Cutting an eight-site piece of the triangular lattice into fragments: lower bounds in the Hubbard model

The sites, with one orbital each, lie on a triangular grid:

 1   2   3
   4   5   6   7
         8

The 12 nearest-neighbour bonds are 1–2–3, 4–5–6–7, 1–4, 2–4, 2–5, 3–5, 3–6, 5–8 and 6–8. The Hamiltonian is H = −Σ tᵢⱼhᵢⱼ + U Σ nᵢ↑nᵢ↓, where hᵢⱼ = Σσ (c†ᵢσ cⱼσ + h.c.) hops along a bond. The hopping tᵢⱼ is 0.5 on 5–6, and 1 on the other bonds, with U = 4.

We bound E₀, the lowest energy of this finite lattice model with six electrons, using interacting pieces of at most six sites.

Bounds are rounded outwards (lower ones down, upper ones up), unless marked “about”. Gaps and percentages come from the printed numbers.

From above, the best determinant found, with Sᶻ = 1, gives −7.070 and a Lanczos vector of spin 1 over 3136 determinants gives E₀ ≤ −7.861, with a hopping energy of −9.51. For a lower bound, put xᵢ = nᵢ − 1 and qᵢ = xᵢ²/2. Since Σxᵢ = −2, the on-site terms equal 4Σqᵢ − 4, and any multiple μ(Σxᵢ + 2) can be subtracted. If H is cut into pieces, E₀ is at least the sum of their lowest eigenvalues, each taken over all electron numbers N and spins S (Anderson's bound).

Start with the bonds. Each term is shared equally among those of the 12 pieces that contain it. Here μ = −3, which leaves a constant of 2. Like pieces share a row.

piece | how many | N, S | energy ≥
−h₁₂ + 2q₁ + q₂ + (3/2)x₁ + (3/4)x₂ | 2 | 2, 0 | −1.450
−h₁₄ + 2q₁ + (4/3)q₄ + (3/2)x₁ + x₄ | 1 | 1, 1/2 | −1.421
−h₂₃ + q₂ + (4/3)q₃ + (3/4)x₂ + x₃ | 3 | 2, 0 | −1.509
−h₂₅ + q₂ + 0.8q₅ + 0.75x₂ + 0.6x₅ | 1 | 2, 0 | −1.604
−h₃₅ + (4/3)q₃ + 0.8q₅ + x₃ + 0.6x₅ | 2 | 2, 0 | −1.560
−0.5h₅₆ + 0.8q₅ + q₆ + 0.6x₅ + 0.75x₆ | 1 | 1, 1/2 | −0.726
−h₅₈ + 0.8q₅ + 2q₈ + 0.6x₅ + 1.5x₈ | 1 | 2, 0 | −1.517
−h₆₇ + q₆ + 4q₇ + (3/4)x₆ + 3x₇ | 1 | 1, 1/2 | −1.694

So E₀ ≥ 2 − 2×1.450 − 1.421 − 3×1.509 − 1.604 − 2×1.560 − 0.726 − 1.517 − 1.694 = −15.509. The pieces' ground states disagree: ⟨q₆⟩ is 0.162 in {6, 7} but 0.262 in {5, 6} (the trial state has 0.194). Moving a little of a term to the piece where it contributes the higher energy raises the sum.

The next table tunes the shares, then adds a free-electron piece that spans the whole graph (its minimum is −Σ|one-electron levels|), and then lets overlapping pieces trade terms Sᵢ·Sⱼ, xᵢxⱼ and longer hops that cancel in the sum. Each entry has its own tuned μ. A piece that lies inside a larger one is dropped.

pieces | how many | sites in each | equal | tuned | free piece | trades | gap/hopping energy | seconds
bonds | 12 | 2 | −15.430 | −14.945 | −9.918 | −9.918 | 22% | 1
stars (a site and its neighbours) | 3 | 5–6 | −8.654 | −8.217 | −8.217 | −8.178 | 3.3% | 4.5
connected triples | 20 | 3 | −12.952 | −12.003 | −9.726 | −9.332 | 15% | 5.6
connected sets of four | 27 | 4 | −11.408 | −9.070 | −8.923 | −8.703 | 8.9% | 16

For the stars, the three steps remove 55%, 0% and 5% of the equal shares' gap. Without the free piece, the tuned bonds and connected triples do worse than simply dropping U, which gives about −10.66.

Here is a whole certificate on the stars, with the shares from the column “tuned” rounded. Here μ = −1.4, which leaves a constant of −1.2. A piece's slack is its mean in the trial state less its bound.

piece | copies | N, S | energy ≥ | slack
−(h₁₂ + h₁₄) − 0.75(h₂₃ + h₄₅) − 0.9h₂₄ − 0.55h₂₅ − 0.2h₃₅ + 4q₁ + 3.4q₂ + 0.65q₃ + 3.7q₄ + 0.8q₅ + 1.4x₁ + 1.1x₂ + 0.35x₃ + 1.25x₄ + 0.2x₅ | 1 | 3, 1/2 | −3.272 | 0.086
−0.25(h₂₃ + h₄₅ + h₅₆ + h₆₈) − 0.1h₂₄ − 0.45h₂₅ − 0.5h₃₅ − 0.3h₃₆ − 0.65h₅₈ + 0.6(q₂ + q₆) + 1.9q₃ + 0.3q₄ + 2.8q₅ + 1.55q₈ + 0.3x₂ + 0.55x₃ + 0.15x₄ + 1.15x₅ + 0.2x₆ + 0.6x₈ | 1 | 4, 0 | −1.794 | 0.144
−0.3h₃₅ − 0.7h₃₆ − 0.25h₅₆ − 0.35h₅₈ − h₆₇ − 0.75h₆₈ + 1.45q₃ + 0.4q₅ + 3.4q₆ + 4q₇ + 2.45q₈ + 0.5x₃ + 0.05x₅ + 1.2x₆ + 1.4x₇ + 0.8x₈ | 1 | 4, 1 | −1.971 | 0.146

So E₀ ≥ −1.2 − 3.272 − 1.794 − 1.971 = −8.237. The slacks add up to 0.376, which is this certificate's gap, and 39% of that lies in the piece on {3, 5, 6, 7, 8}. The best entry in the table of all the cuts gives −8.178 ≤ E₀ ≤ −7.861.